A donor in a prolate valley and a magnetic field

The masses along x, y and z are 1, 1 and 10. In effective atomic units H = ½(p_x + A_x)² + ½(p_y + A_y)² + 0.05p_z² − 1/r, with A = ½(−y, x, 0) for a field B = 1. Enclose E, the second level with L_z = m = −1 and odd parity under z → −z, in the 3D continuum.

Bounds are rounded outwards (lower ones down, upper ones up), and each ε up to which W ≥ 0 is proved is rounded down. Gaps and percentages come from the printed numbers.

Without the attraction the spectrum starts at E₀ = 0.5, the lowest Landau level.

Lowering every inverse mass to 0.1 and dropping the harmonic term leaves a Coulomb level with n = 4, so E ≥ −1/(2·0.1·4²) − 0.5 ≥ −0.8125.

To prove E ≥ ε, show that H − ε has at most one negative eigenvalue. For a share t of the kinetic energy, write H − ε = [t(p² + λ²)/2 − 1/r] + W. The bracket is diagonal in the Sturmians, which are Coulomb functions with the common exponent λ and ⟨1/r⟩ = 1. Its entries are tλn − 1, with n = radial nodes + ℓ + 1, so only the first few are negative. W is a sum of squares ‖Xψ‖². Projecting each Xψ on a few Sturmians can only lower it, and leaves a finite matrix (Bazley–Fox).

Take t = 0.1, λ = 2.1 and ε = 0.1794, so that W = 0.45|p_x − ip_y − ½i(x − iy)|² + 0.0125(x² + y²) + 0.0001 in this sector, where |X|² means X†X. Drop the last term, which is positive. Let c₁ to c₈ be ψ's coefficients on (nℓ) = 3d, 4d, 5d, 5g, 6d, 6g, 7d, 7g. The bracket is nonnegative on all others, and on these it gives
  −0.37c₁² − 0.16c₂² + 0.05c₃² + 0.05c₄² + 0.26c₅² + 0.26c₆² + 0.47c₇² + 0.47c₈².
Projected on n ≤ 5, the term in |p_x − ip_y − ½i(x − iy)|² adds
  0.58083(c₁ + 1.1746c₂ − 0.021605c₃ + 1.0976c₄ − 0.65276c₅ + 0.66834c₆ + 0.098601c₇ − 0.12187c₈)²
  + 0.039054(c₂ + 5.8230c₃ − 2.7501c₄ − 4.8283c₅ + 5.3342c₆ + 0.62341c₇ − 0.77055c₈)².
The term in x² + y² adds
  0.032394(c₁ − (√6/2)c₂ + (√21/7)c₃ − (5√14/28)c₄ − (√14/28)c₅ + (√35/28)c₆)²
  + 0.048591(c₂ − (3√14/7)c₃ + (5√21/63)c₄ + (3√21/14)c₅ − 0.74757c₆ − (√21/21)c₇ + 0.26972c₈)²
  + 0.021056(c₃ − (31√6/52)c₅ + (3√6/13)c₇)²
  + 0.024370(c₄ − (7√10/26)c₆ + (2√55/65)c₈)²
  + 0.0049058(c₅ − (2/3)c₇)²
  + 0.015704(c₆ − (√22/11)c₈)².
The sum has the diagonal 0.243, 0.778, 1.53, 1.09, 1.52, 1.69, 0.502, 0.509. Eliminating c₈ down to c₁ gives the pivots 0.509, 0.500, 1.54, 0.516, 1.07, 0.199, 0.0025, −0.474. With only one negative pivot, E ≥ 0.1794.

Now every square is projected on n ≤ N + 1 and ℓ ≤ max ℓ + 1. The upper bound is Rayleigh–Ritz's on n ≤ N, with its own λ, and both are checked in interval arithmetic.
N | max ℓ | functions | λ | t | lower | upper | gap/binding | seconds, given λ
4 | 3 | 2 | 2.1 | 0.099 | 0.179 | 0.92 | 2.7 | 0.04
5 | 4 | 4 | 2.6 | 0.064 | 0.218 | 0.271 | 0.20 | 0.04
7 | 6 | 9 | 3 | 0.049 | 0.22921 | 0.2365 | 0.027 | 0.04
9 | 8 | 16 | 3 | 0.049 | 0.22989 | 0.23067 | 0.0029 | 0.04
12 | 11 | 30 | 4 | 0.029 | 0.230017 | 0.230073 | 2.1e-4 | 0.04
16 | 15 | 56 | 4 | 0.029 | 0.23002780 | 0.23002878 | 3.6e-6 | 0.05
22 | 19 | 108 | 5 | 0.019 | 0.230028013 | 0.230028032 | 7.0e-8 | 0.08
The binding energy obeys 0.269971968 ≤ E₀ − E ≤ 0.269971987, and relative gaps use its lower end. The earlier lower bounds fall short of the best upper one by 386% (heaviest mass) and 19% (the worked projection).

At N = 12 and ε = 0.230017, W = 0.4855|p_x − ip_y − ½i(x − iy)|² + 0.003625(x² + y²) + 0.0355p_z² + 0.008983. Without the term in |p_x − ip_y − ½i(x − iy)|², the bound is −0.15; without x² + y², the bound is 0.216; without p_z², the bound is 0.10.

Keeping only the lowest angular momenta, at N = 12 and the same λ, with t searched afresh:
max ℓ | its weight in ψ at N = 22 (uncertified) | lower | upper
2 | 0.5322 | 0.138 | 0.73
4 | 0.4492 | 0.2220 | 0.2374
6 | 0.0163 | 0.22940 | 0.2323
8 | 0.0021 | 0.229963 | 0.23031

At N = 12 and λ = 4, a small t leaves more Sturmians with tλn < 1, and a large t makes W ≥ 0 fail sooner:
t | 1/(tλ) | W ≥ 0 is proved up to ε = | lower
0.003 | 83.3 | 0.4730 | none found
0.007 | 35.7 | 0.4370 | none found
0.02 | 12.5 | 0.3200 | 0.230014
0.029 | 8.62 | 0.2390 | 0.230017
0.058 | 4.31 | −0.0220 | −0.023

The best Ritz function's moments (uncertified) are ⟨1/r⟩ ≈ 0.377, ⟨x² + y²⟩ ≈ 3.67, ⟨z²⟩ ≈ 5.91, ⟨p_x² + p_y²⟩ ≈ 1.10 and ⟨p_z²⟩ ≈ 1.99.

Other levels, bounded the same way:
sector | level | lower | upper | level − E ≥ | ≤
m = 0, even in z | 1 | −0.82342 | −0.82340 | −1.05345 | −1.05342
m = 0, odd in z | 1 | −0.19444 | −0.19443 | −0.42447 | −0.42445
m = −1, even in z | 1 | −0.09014 | −0.09010 | −0.32017 | −0.32012
m = −1, odd in z | 1 | 0.06996 | 0.06999 | −0.16007 | −0.16003

Varying B:
B | E₀ | binding at least | at most
0.3 | 0.15 | 0.18635 | 0.18636
0.7 | 0.35 | 0.24223 | 0.24224
1 | 0.5 | 0.26997 | 0.26998
1.4 | 0.7 | 0.29841 | 0.29842